Temple's inequality by Wick ordering in two dimensions

(a) A particle in two dimensions has H = −∇² + V with V = 2x⁴ + y⁴/10 + x² + xy/5 + 4y² (ħ²/2m = 1). E₀ is its lowest energy. Enclose E₀ from the mean and variance of H in a Gaussian.
(b) As in (a), with V = 2x⁴ + y⁴/10 + 4x² + xy/5 + 4y².

Bounds are rounded outwards (lower ones down, upper ones up), and energy variances are rounded up. Gaps and percentages come from the rounded numbers as printed.

(a) The ground state is unchanged by every reversal of coordinates that keeps V; let E₁ be the next such level. With V₀ = 4x² + 4y²,
  V − V₀ = 2(x² − y²/8 − 3/4)² + (11/160)(y² − 30/11)² + (1/2)(xy + 1/5)² − 911/550
V₀'s first such excited state is the one that grows as x² times its Gaussian, at 2 + 2 + 4 + 4 = 12, so E₁ ≥ 12 − 911/550 > 103/10 = ρ. If E₁ ≥ ρ, then (H − E₀)(H − ρ) ≥ 0, so a state of mean energy η < ρ and variance σ² gives Temple's bounds η − σ²/(ρ − η) ≤ E₀ ≤ η.

If a Gaussian φ² gives x the variance α, the Wick powers :x²: = x² − α, :x³: = x³ − 3αx and :x⁴: = x⁴ − 6αx² + 3α² are orthogonal, with ⟨(:xⁿ:)²⟩ = n!αⁿ. Mixed powers are their products. In them, the constant term of Hφ/φ is η and the rest gives σ².

Take φ = e^(−x² − y²), with variances (1/4, 1/4). Then
  Hφ/φ = 2x⁴ + y⁴/10 − 3x² + xy/5 + 4
    = 2:x⁴: + (1/10):y⁴: + (1/5):xy: + (3/20):y²: + 583/160
  σ² = 2²(3/32) + (1/10)²(3/32) + (1/5)²(1/16) + (3/20)²(1/8) ≤ 0.382
with 98% of that from :x⁴:. So η = 583/160 and E₀ ≥ 583/160 − 0.382/(103/10 − 583/160) > 3.586.

So 3.586 ≤ E₀ ≤ 3.644, a gap of 1.6% of the zero-point energy. Numerically (uncertified) E₀ ≈ 3.6256. On the same scale the lower bound misses it by 1.1%, and the upper by 0.51%.

(b) With V₀ = 4x² + 4y²,
  V − V₀ = 2(x² − y²/8)² + 11y⁴/160 + (1/2)(xy + 1/5)² − 1/50
V₀'s first such excited state is the one that grows as x² times its Gaussian, at 2 + 2 + 4 + 4 = 12, so E₁ ≥ 12 − 1/50 > 119/10 = ρ.

Take φ = e^(−3x²/2 − y²), with variances (1/6, 1/4). Then
  Hφ/φ = 2x⁴ + y⁴/10 − 5x² + xy/5 + 5
    = 2:x⁴: + (1/10):y⁴: − 3:x²: + (1/5):xy: + (3/20):y²: + 2089/480
  σ² = 2²(1/54) + (1/10)²(3/32) + 3²(1/18) + (1/5)²(1/24) + (3/20)²(1/8) ≤ 0.58
with 86% of that from :x²:. So η = 2089/480 and E₀ ≥ 2089/480 − 0.58/(119/10 − 2089/480) > 4.2752.

Take φ = e^(−5x²/4 − y²), with variances (1/5, 1/4). Then
  Hφ/φ = 2x⁴ + y⁴/10 − 9x²/4 + xy/5 + 9/2
    = 2:x⁴: + (1/10):y⁴: + (3/20):x²: + (1/5):xy: + (3/20):y²: + 3447/800
  σ² = 2²(24/625) + (1/10)²(3/32) + (3/20)²(2/25) + (1/5)²(1/20) + (3/20)²(1/8) ≤ 0.162
with 95% of that from :x⁴:. So η = 3447/800 and E₀ ≥ 3447/800 − 0.162/(119/10 − 3447/800) > 4.2874.

So 4.2874 ≤ E₀ ≤ 4.3088, a gap of 0.50% of the zero-point energy. Numerically (uncertified) E₀ ≈ 4.30195. On the same scale the lower bounds 4.2752 and 4.2874 miss it by 0.62% and 0.34%, and the upper bounds 4.3521 and 4.3088 by 1.2% and 0.16%.